The ground-state spin of Mn₁₀Ni as an 11-site fragment of the face-centred cubic lattice

Sites 1…6, 8, 9, 10, 11 are Mn²⁺ (s = 5/2); site 7 is Ni²⁺ (s = 1). H = Σ J Sᵢ·Sⱼ over 20 bonds (model values, cm⁻¹):
J = 2 on 2–7, 3–7, 5–7, 6–7, 7–8, 7–9, 7–10, 7–11
J = 1 on 1–2, 1–5, 2–5, 2–6, 3–4, 3–8, 3–9, 4–9, 5–10, 6–11, 8–10, 9–11
Without diagonalizing, which total spin from 0 to 26 has the least energy E(S)? M is the total Sᶻ.

Bounds are rounded outwards (lower ones down, upper ones up). Differences and the percentage come from the printed bounds.

Lieb–Mattis fails on the loop 1–2–5–1, with its 3 antiferromagnetic bonds. A best collinear state turns 5, 6, 8, 9 down and frustrates 1–2, 2–7, 3–4, 3–7, 7–10, 7–11, for an energy −115 + 2×32.5 = −50 and |M| = 6. Others tie with it at |M| = 1 and 4.

S(A) sums the spins on the sites A, and a ⊗ b → c gives the sizes of two spins and of their sum. In a coupled state Sᵢ acts as gᵢS(A) (projection theorem), with g = 1 at first. Joining A to B adds the energy K times the product S(A)·S(B), where K = Σ J gᵢgⱼ over the bonds between them:
  Align S(1,4) to 5: g = 1/2.
  Align S(2,11) to 5: g = 1/2.
  Align S(3,10) to 5: g = 1/2.
  Align S(5,9) to 5: g = 1/2.
  S(2,11) with S₆, 5 ⊗ 5/2 → 5/2: product (8.75 − 30 − 8.75)/2 = −15, K = 2×1×(1/2) = 1, energy −15; g scales by (30 − 15)/8.75 = 12/7 and −5/7.
  S(3,10) with S₈, 5 ⊗ 5/2 → 5/2: product (8.75 − 30 − 8.75)/2 = −15, K = 2×1×(1/2) = 1, energy −15; g scales by (30 − 15)/8.75 = 12/7 and −5/7.
  S(2,6,11) with S(3,8,10), 5/2 ⊗ 5/2 → 5: product (30 − 8.75 − 8.75)/2 = 6.25, K = 0, energy 0; g scales by 1/2 and 1/2.
  S(2,3,6,8,10,11) with S(5,9), 5 ⊗ 5 → 5: product (30 − 30 − 30)/2 = −15, K = 4×1×(3/7)×(1/2) = 6/7, energy −90/7; g scales by 1/2 and 1/2.
  S(2,3,5,6,8,9,10,11) with S₇, 5 ⊗ 1 → 4: product (20 − 30 − 2)/2 = −6, K = 4×2×(3/14) + 2×2×(1/4) + 2×2×(−5/28) = 2, energy −12; g scales by (30 − 6)/20 = 6/5 and −1/5.
  S(1,4) with S(2,3,5…11), 5 ⊗ 4 → 1: product (2 − 30 − 20)/2 = −24, K = 2×1×(9/35)×(1/2) + 2×1×(3/10)×(1/2) = 39/70, energy −468/35.
So min E ≤ −2×15 − 90/7 − 12 − 468/35 = −2388/35, with S = 1. A matrix-product state certifies E(0) ≤ −74.583. Any sector with a lower bound above that is out.

Split H − 4.5M into solvable pieces, whose minima add up to a lower bound. M′ is a piece's own M:
  0.5 S₆·S₁₁ − 2M′ is least at 5/2 ⊗ 5/2 → 3: 0.5×(−2.75) − 2×3 = −7.375; likewise S₈·S₁₀
  0.5 S₇·S(2,3,5,6,9,11) is least at 1 ⊗ 15 → 14: 0.5×(−16) = −8; likewise S₇·S(2,3,5,8,9,10)
  0.5 S(1,2,5)² − 3.5M′ is least at spin 5/2: 0.5×8.75 − 3.5×(5/2) = −4.375; likewise S(3,4,9)²
  0.5 S(2,6,7)² − M′ is least at spin 0: 0.5×0 − 1×0 = 0; likewise S(3,7,8)², S(5,7,10)² and S(7,9,11)²
  0.25 S(6,7,11)² − 1.5M′ is least at spin 2: 0.25×6 − 1.5×2 = −1.5; likewise S(7,8,10)²
Bonds in several pieces get their full J: 1 + 2×0.5 = 2 on 2–7, 6–7; 2×0.5 = 1 on 6–11 (and bonds equivalent by symmetry). The pieces' fields total 3.5 on 1, 4; 3.5 + 1 = 4.5 on 2, 3, 5, 9; 2 + 1.5 + 1 = 4.5 on 6, 8, 10, 11; 2×1.5 + 4×1 = 7 on 7. The field missing or in excess on single spins costs at most 2×1×(5/2) + 2.5×1 = 7.5. Subtract the squares' s(s+1) terms, 75. The sum is −2×7.375 − 2×8 − 2×4.375 − 2×1.5 − 7.5 − 75 = −125, so at M = S, E(S) ≥ −125 + 4.5S. That reaches −74.583 at S ≈ 11.20, and excludes S ≥ 12.

A moment bound minimizes ⟨H⟩ requiring only ⟨O†O⟩ ≥ 0 for spin polynomials O of a given degree (at degree 3, scalars and vectors on connected sites), and that S² acts as S(S+1) in the moments used. Optimality adds two facts about a sector's lowest state: ⟨[H, Sᵢ·Sⱼ×Sₖ]⟩ = 0, and ⟨[O, [H, O]]⟩ ≥ 0 for O = Σ c Sᵢ·Sⱼ. Certified bounds on E(S) (costs are for S = 0), with a dash where one wasn't run:
S | multiplets | degree 1 (18 moments, <0.1 s) ≥ | degree 2 (436, 0.2 s) ≥ | + optimality (436, 0.8 s) ≥ | + degree 3 (2521, 8 s) ≥ | trial ≤
0 | 204,050 | −92.072 | −75.625 | −75.424 | −74.822 | −74.583
1 | 593,921 | −92.295 | −75.490 | −75.273 | −74.640 | −74.228
2 | 931,700 | −91.824 | −75.003 | −74.792 | −74.108 | –
3 | 1,190,805 | −91.041 | −74.193 | – | – | –
4 | 1,355,235 | −89.992 | −73.064 | – | – | –
5 | 1,420,980 | −88.670 | −71.608 | – | – | –
6 | 1,395,415 | −87.071 | −69.817 | – | – | –
7 | 1,294,930 | −85.187 | −67.689 | – | – | –
8 | 1,141,426 | −83.010 | −65.215 | – | – | –
9 | 958,475 | −80.531 | −62.385 | – | – | –
10 | 767,900 | −77.739 | −59.186 | – | – | –
11 | 587,279 | −74.622 | −55.607 | – | – | –
The spins not listed are already excluded.

Degree 1 removes none; degree 2 removes S = 3 to 11; optimality removes none; degree 3 removes S = 2. E(0) is enclosed to 0.239 cm⁻¹ (0.32% of 74.583). The bounds don't decide between S = 0 and 1. The trial energy for S = 1 is 0.355 cm⁻¹ above that for 0, and E(1) is enclosed to 0.412.

Uncertified, symmetrized ⟨Sᵢ·Sⱼ⟩ at S = 0 in the last relaxation (trial state in brackets), for one bond of each symmetry class: −4.59 (−4.53) on 1–2, −2.31 (−2.38) on 2–5, −6.02 (−5.90) on 2–6, −1.44 (−1.48) on 2–7, −0.17 (−0.17) on 6–7, −7.46 (−7.45) on 6–11.